Casimir bounds for Cr₁₀ as a pair of 5-rings joined by one bond

All 10 sites are Cr³⁺ (s = 3/2). H = Σ J Sᵢ·Sⱼ over 11 bonds (model values, cm⁻¹):
J = 12 on 1–2, 1–5, 2–3, 3–4, 4–5, 6–7, 6–10, 7–8, 8–9, 9–10
J = 10 on 1–6
Bound E₀, the lowest of its 1,048,576 energies, by splitting H into solvable pieces.

Bounds are rounded outwards (lower ones down, upper ones up). Gaps, the slack and its shares come from the printed numbers.

If H is a sum of pieces, E₀ is at least the sum of their lowest eigenvalues. S(A) sums the spins on the sites A, so S(A)² = Σ s(s+1) + 2Σ Sᵢ·Sⱼ. Two such spins of sizes a and b, coupled to c (written a ⊗ b → c), have S(A)·S(B) = [c(c+1) − a(a+1) − b(b+1)]/2. Images are under the 8 symmetries generated by (7 10)(8 9), (2 5)(3 4) and (1 6)(2 7)(3 8)(4 9)(5 10).

Minimizing each bond, E₀ ≥ −10×12×(3/2)×(3/2 + 1) − 10×(3/2)×(3/2 + 1) = −487.5. That would need S₁·S(2,5,6) = −3×3.75 = −11.25, below its minimum −8.25.

A star is a site with some of its neighbours. A linear program shares the couplings among stars:
  5 S₁·S(2,5,6) ≥ −5×(3/2)×(9/2 + 1) = −41.25; likewise S₆·S(1,7,10)
  S₁·S(2,5) ≥ −(3/2)×(3 + 1) = −6; likewise S₆·S(7,10)
  6 S₂·S(1,3) ≥ −6×(3/2)×(3 + 1) = −36; likewise S₅·S(1,4), S₇·S(6,8) and S₁₀·S(6,9)
  6 S₃·S(2,4) ≥ −6×(3/2)×(3 + 1) = −36; likewise S₄·S(3,5), S₈·S(7,9) and S₉·S(8,10)
Pairs in several pieces get their full J: 6 + 5 + 1 = 12 on 1–2; 2×5 = 10 on 1–6; 2×6 = 12 on 2–3, 3–4 (and pairs equivalent by symmetry). So E₀ ≥ −2×41.25 − 2×6 − 4×36 − 4×36 = −382.5.

S(A)², S(B)² and S(A)·S(B) commute, so mixed pieces are solvable too, bonded or not:
  (28/11) S(1…5)² ≥ (28/11)×(1/2)×(3/2) = 21/11; likewise S(6…10)²
  5 S₁·S(2,5,6) + (5/6) S(2,5,6)² is least at 3/2 ⊗ 9/2 → 3: 5×(−33/4) + (5/6)×(99/4) = −165/8 [2 images]
  −(28/11) S₁·S(3,4) + (21/22) S(3,4)² is least at 3/2 ⊗ 2 → 7/2: −(28/11)×3 + (21/22)×6 = −21/11 [2 images]
  −(5/3) S₁·S(7,10) + (5/12) S(7,10)² is least at 3/2 ⊗ 3 → 9/2: −(5/3)×(9/2) + (5/12)×12 = −5/2 [2 images]
  −(167/44) S₂·S(4,5) + (97/44) S(4,5)² is least at 3/2 ⊗ 1 → 5/2: −(167/44)×(3/2) + (97/44)×2 = −113/88 [4 images]
  −(28/11) S₃·S(1,5) + (21/22) S(1,5)² is least at 3/2 ⊗ 2 → 7/2: −(28/11)×3 + (21/22)×6 = −21/11 [4 images]
  (5/2) S₃·S(2,4) + (5/8) S(2,4)² is least at 3/2 ⊗ 3 → 3/2: (5/2)×(−6) + (5/8)×12 = −15/2 [4 images]
Pairs in several pieces get their full J: 56/11 + 5 + 21/11 = 12 on 1–2; 56/11 − 2×28/11 = 0 on 1–3; 2×5 = 10 on 1–6; 5/3 − 5/3 = 0 on 1–7; 56/11 + 97/22 + 5/2 = 12 on 2–3; 56/11 + 5/4 − 28/11 − 167/44 = 0 on 2–4; 56/11 + 5/3 + 5/6 − 2×167/44 = 0 on 2–5; 56/11 + 2×5/2 + 21/11 = 12 on 3–4 (and pairs equivalent by symmetry). Subtract the squares' s(s+1) terms, (2185/33)×(15/4) = 10925/44. So E₀ ≥ 2×21/11 − 2×165/8 − 2×21/11 − 2×5/2 − 4×113/88 − 4×21/11 − 4×15/2 − 10925/44 = −7421/22.

Any state's mean energy bounds E₀ from above. A collinear state with 2, 4, 6, 8 down frustrates 1–5, 9–10 and gives −8×27 − 22.5 + 2×27 = −184.5. In a coupled state Sᵢ acts as gᵢS(A) (projection theorem), with g = 1 at first. Joining A to B adds the energy K times the product S(A)·S(B), where K = Σ J gᵢgⱼ over the bonds between them:
  Align S(7,9) to 3: g = 1/2.
  S(7,9) with S₈, 3 ⊗ 3/2 → 3/2: product (3.75 − 12 − 3.75)/2 = −6, K = 2×12×(1/2) = 12, energy −72; g scales by (12 − 6)/3.75 = 8/5 and −3/5.
  S(7,8,9) with S₁₀, 3/2 ⊗ 3/2 → 1: product (2 − 3.75 − 3.75)/2 = −2.75, K = 12×(4/5) = 9.6, energy −26.4; g scales by 1/2 and 1/2.
  S₁ with S(7,8,9,10), 3/2 ⊗ 1 → 5/2: product (8.75 − 3.75 − 2)/2 = 1.5, K = 0, energy 0; g scales by (3.75 + 1.5)/8.75 = 3/5 and 2/5.
  S(1,7,8,9,10) with S₆, 5/2 ⊗ 3/2 → 1: product (2 − 8.75 − 3.75)/2 = −5.25, K = 10×(3/5) + 12×(4/25) + 12×(1/5) = 10.32, energy −54.18; g scales by (8.75 − 5.25)/2 = 7/4 and −3/4.
  S(1,6…10) with S₂, 1 ⊗ 3/2 → 1/2: product (0.75 − 2 − 3.75)/2 = −2.5, K = 12×(21/20) = 12.6, energy −31.5; g scales by (2 − 2.5)/0.75 = −2/3 and 5/3.
  S(1,2,6…10) with S₃, 1/2 ⊗ 3/2 → 1: product (2 − 0.75 − 3.75)/2 = −1.25, K = 12×(5/3) = 20, energy −25; g scales by (0.75 − 1.25)/2 = −1/4 and 5/4.
  S(1,2,3,6…10) with S₅, 1 ⊗ 3/2 → 5/2: product (8.75 − 2 − 3.75)/2 = 1.5, K = 12×(7/40) = 2.1, energy 3.15; g scales by (2 + 1.5)/8.75 = 2/5 and 3/5.
  S(1,2,3,5…10) with S₄, 5/2 ⊗ 3/2 → 1: product (2 − 8.75 − 3.75)/2 = −5.25, K = 12×(1/2) + 12×(3/5) = 13.2, energy −69.3.
So E₀ ≤ −72 − 26.4 − 54.18 − 31.5 − 25 + 3.15 − 69.3 = −275.23, with S = 1.

method | certified E₀ | relative gap to −318.85
11 bonds | ≥ −487.50 | 53%
+ 16 stars | ≥ −382.50 | 20%
20 pieces as above | ≥ −337.32 | 5.8%
SDP, ⟨O†O⟩ ≥ 0 for O linear in the spins (12 moments, <0.1 s) | ≥ −401.56 | 26%
SDP, O quadratic (197 moments, 0.2 s) | ≥ −324.07 | 1.6%
collinear | ≤ −184.50 | 42%
coupled | ≤ −275.23 | 14%
matrix-product state (37 multiplets kept, S = 0, 0.9 s) | ≤ −318.85 | 0

Uncertified ⟨Sᵢ·Sⱼ⟩, averaged over images, in the matrix-product state (coupled state in brackets): −2.13 (−1.06) on 1–2, −2.45 (−3.15) on 1–6, −2.99 (−2.61) on 2–3, −2.04 (−2.81) on 3–4. The last split's slack, −318.85 + 337.32 = 18.47, divides among its pieces by how far their means in that state (from unrounded correlations) exceed their minima:
piece | mean | minimum | share with images
−(167/44) S₂·S(4,5) + (97/44) S(4,5)² | 0.001 | −113/88 | 28%
−(28/11) S₃·S(1,5) + (21/22) S(1,5)² | −0.97 | −21/11 | 20%
−(5/3) S₁·S(7,10) + (5/12) S(7,10)² | −1.04 | −2.5 | 16%
5 S₁·S(2,5,6) + (5/6) S(2,5,6)² | −19.53 | −20.625 | 12%
2.5 S₃·S(2,4) + 0.625 S(2,4)² | −6.99 | −7.5 | 11%
−(28/11) S₁·S(3,4) + (21/22) S(3,4)² | −1.23 | −21/11 | 7%
(28/11) S(1…5)² | 2.43 | 21/11 | 6%